The transverse-field Ising model on a polyhedron of 16 triangles and 4 quadrilaterals, at Γ = 1

With Pauli matrices on 14 sites, H = C − Γ Σ Xᵢ and C = Σ J ZᵢZⱼ over 32 bonds:
J = −1 on the path 1–2–…–14, 1–5, 1–6, 1–7, 2–5, 2–7, 3–5, 3–7, 4–7, 4–10, 5–11, 6–13, 8–10, 8–13, 9–13, 9–14, 10–12, 10–14, 11–13, 12–14
Bound the lowest energy E₀.

Bounds are rounded outwards (lower ones down, upper ones up), and the values g(b) are rounded down before they are summed. Errors come from the printed bounds.

C is least, −32, in 2 configurations, such as all up. So −32 − 14×1 = −46 ≤ E₀ ≤ −32. Give each site half of its bonds' energy, of size at most ½Σ|J|. Xᵢ anticommutes with that, so E₀ ≥ −10×√(1² + 2²) − 4×√(1² + 3²) ≥ −35.010.

No off-diagonal element is positive, so E₀ ≥ min Hψ/ψ over configurations, for any ψ > 0 (Barta). Take ψ = r^(C/2) with r = 0.693. If flipping site i raises C by 2bᵢ, then Hψ/ψ = Σ g(bᵢ) with g(b) = −b/2 − 0.693ᵇ, which is at least −3.111 at b = 6, −2.231 at 4, −1.481 at 2, −1 at 0, −1.083 at −2, −2.336 at −4, −6.029 at −6. The worst configuration at each value of C:
C | configurations | down spins of the worst | Hψ/ψ
−32 | 2 | {} | 4g(6) + 10g(4) ≥ −34.754
−24 | 22 | {1} | 2g(6) + 9g(4) + 2g(2) + g(−4) ≥ −31.599
−20 | 32 | {5} | 3g(6) + 4g(4) + 6g(2) + g(−6) ≥ −33.172
−16 | 246 | {1,3} | 2g(6) + 5g(4) + 4g(2) + g(0) + 2g(−4) ≥ −28.973
−12 | 480 | {7,9} | g(6) + 4g(4) + 6g(2) + g(0) + g(−4) + g(−6) ≥ −30.286
−8 | 1364 | {5,7} | 2g(6) + 3g(4) + 2g(2) + 5g(0) + 2g(−6) ≥ −32.935
−4 | 3136 | {1,3,10} | g(6) + 8g(2) + 2g(0) + 2g(−4) + g(−6) ≥ −27.66
0 | 4934 | {5,7,9} | 3g(4) + 2g(2) + 6g(0) + g(−4) + 2g(−6) ≥ −30.049
4 | 4064 | {5,7,10} | g(6) + 3g(2) + 6g(0) + g(−2) + 3g(−6) ≥ −32.724
8 | 1830 | {1,2,3,4,6,8,11} | g(4) + 2g(2) + 5g(0) + 2g(−2) + 2g(−4) + 2g(−6) ≥ −29.089
12 | 224 | {1,2,3,4,6,8,9,11} | 2g(2) + 3g(0) + 6g(−2) + g(−4) + 2g(−6) ≥ −26.854
16 | 50 | {5,7,10,13} | 6g(0) + 4g(−2) + 4g(−6) ≥ −34.448
So Barta's bound is E₀ ≥ −34.754.

The eigenvector certifies −33.58508 ≤ E₀ ≤ −33.58507. It has mean X ≈ 0.23, and weight ≈ 0.83 on the 2 minima of C. Optimized Barta and Rayleigh bounds, with sizes counted after symmetry, and errors from that upper end relative to the 1.58507 that it gains below −32:
  log ψ ∝ C (1 parameter): −34.735 (73%) and −33.249 (21%)
  a weight per bond (6 parameters): −33.997 (26%) and −33.332 (16%)
  + ZᵢZⱼ at distance 2 (16 parameters): −33.695 (6.9%) and −33.529 (3.5%)
  + all ZᵢZⱼ (22 parameters): −33.672 (5.5%) and −33.550 (2.2%)
  + any function of each bᵢ (32 parameters, 0.4 s): −33.5880 (0.18%) and −33.5825 (0.16%)
Minimizing ⟨H⟩ subject only to ⟨O†O⟩ ≥ 0 needs no enumeration. It gives −33.768 (12%; 70 moments) with O spanned by 1 and single Paulis, −33.768 (12%; 186 moments) with bond ZZ too and −33.5884 (0.21%; 1468 moments, 4 s) with all bond strings.

The two simple lower bounds at other fields, each retuned:
Γ | anticommutation ≥ | r | Barta ≥ | E₀ ≤
0.25 | −32.20 | 0.534 | −32.23 | −32.09
3 | −53.03 | 0.8453 | −51.70 | −46.80
10 | −143.75 | 0.9499 | −142.81 | −140.87